Quantum Max Cut on a tree with 13 vertices

On 13 qubits, hᵢⱼ = (1 − SWAPᵢⱼ)/2 projects on a singlet. Bound the top eigenvalue λ of Σ hᵢⱼ over the 12 edges 1–2, 2–3, 2–6, 2–11, 4–5, 5–6, 6–7, 8–9, 9–10, 9–11, 9–13, 12–13.

Bounds are rounded outwards (lower ones down, upper ones up). Percentages come from the printed bounds, and the share of λ that the matching achieves is rounded down.

Any state's score bounds λ from below. A maximum cut, {1,3,4,6,8,10,11,13} | {2,5,7,9,12}, takes every edge, and scores 12/2 as a product state. Singlets on the matching 2–11, 4–5, 6–7, 9–10, 12–13 leave 1/4 on the other edges, and score 5 + 7/4 = 6.75.

From above, a star of d edges has Σh ≤ (d+1)/2, so the positive parts of 2⟨h⟩ − 1 form a fractional matching. Its dual, yᵢ + yⱼ ≥ 1 with y = 1 on {2,4,6,9,12} (0 elsewhere), gives λ ≤ (12 + 5)/2 = 8.5.

Squares of Hermitian operators are nonnegative, and expand by h² = h and {hᵢⱼ, hᵢₖ} = (hᵢⱼ + hᵢₖ − hⱼₖ)/2.
  (9 − 4(h₁,₂ + h₂,₃ + h₂,₁₁) − 2h₂,₆)² = 81 − 36(h₁,₂ + h₂,₃ + h₂,₁₁) − 20h₂,₆ − 8(h₁,₃ + h₁,₁₁ + h₃,₁₁) − 4(h₁,₆ + h₃,₆ + h₆,₁₁), weight 6
  (5 − 4h₄,₅ − 2h₅,₆)² = 25 − 20h₄,₅ − 12h₅,₆ − 4h₄,₆, weight 10
  (7 − 2(h₂,₆ + h₅,₆) − 6h₆,₇)² = 49 − 16(h₂,₆ + h₅,₆) − 36h₆,₇ − 2h₂,₅ − 6(h₂,₇ + h₅,₇), weight 6
  (9 − 4(h₈,₉ + h₉,₁₀ + h₉,₁₁) − 2h₉,₁₃)² = 81 − 36(h₈,₉ + h₉,₁₀ + h₉,₁₁) − 20h₉,₁₃ − 8(h₈,₁₀ + h₈,₁₁ + h₁₀,₁₁) − 4(h₈,₁₃ + h₁₀,₁₃ + h₁₁,₁₃), weight 6
  (9 − 3h₉,₁₃ − 8h₁₂,₁₃)² = 81 − 33h₉,₁₃ − 68h₁₂,₁₃ − 12h₉,₁₂, weight 3
The weighted sum is ≥ 0, with constant 6×81 + 10×25 + 6×49 + 6×81 + 3×81 = 1759. Dropping non-edges, each coefficient of −h should reach 216:
  1–2, 2–3: 6×36 = 216
  2–6: 6×20 + 6×16 = 216
  2–11: 6×36 = 216
  4–5: 10×20 = 200, short by 16
  5–6: 10×12 + 6×16 = 216
  6–7: 6×36 = 216
  8–9, 9–10: 6×36 = 216
  9–11: 6×36 = 216
  9–13: 6×20 + 3×33 = 219
  12–13: 3×68 = 204, short by 12
Since h ≤ 1, λ ≤ (1759 + 28)/216 < 8.2732.

Diagonalization certifies 8.0119 ≤ λ ≤ 8.0120. Measured from the lower end, the stars are 6.1% off and these squares 3.3%. At level k of a hierarchy, a semidefinite program finds the best sum of squares of degree-k polynomials in Paulis or swaps:
  Pauli level 1 (57 moments): λ ≤ 12.0001, 50% off
  swap level 1 (1229 moments, 1 s): λ ≤ 8.0400, 0.35% off
  Pauli level 2 (1229 moments, 2 s): λ ≤ 8.0301, 0.23% off
  swap level 1 plus products of two edges (2227 moments, 5 s): λ ≤ 8.0130, 0.014% off

Uncertified ⟨h⟩ at swap level 1 (in brackets, the top eigenstate), for one edge of each symmetry class: 0.66 (0.67) on 1–2, 0.46 (0.45) on 2–6, 0.61 (0.59) on 2–11, 0.93 (0.93) on 4–5, 0.50 (0.49) on 5–6, 0.88 (0.89) on 6–7, 0.66 (0.67) on 8–9, 0.60 (0.58) on 9–11, 0.47 (0.46) on 9–13, 0.94 (0.94) on 12–13.

By the printed squares alone, the matching achieves 6.75/8.2732 ≥ 81.5% of λ.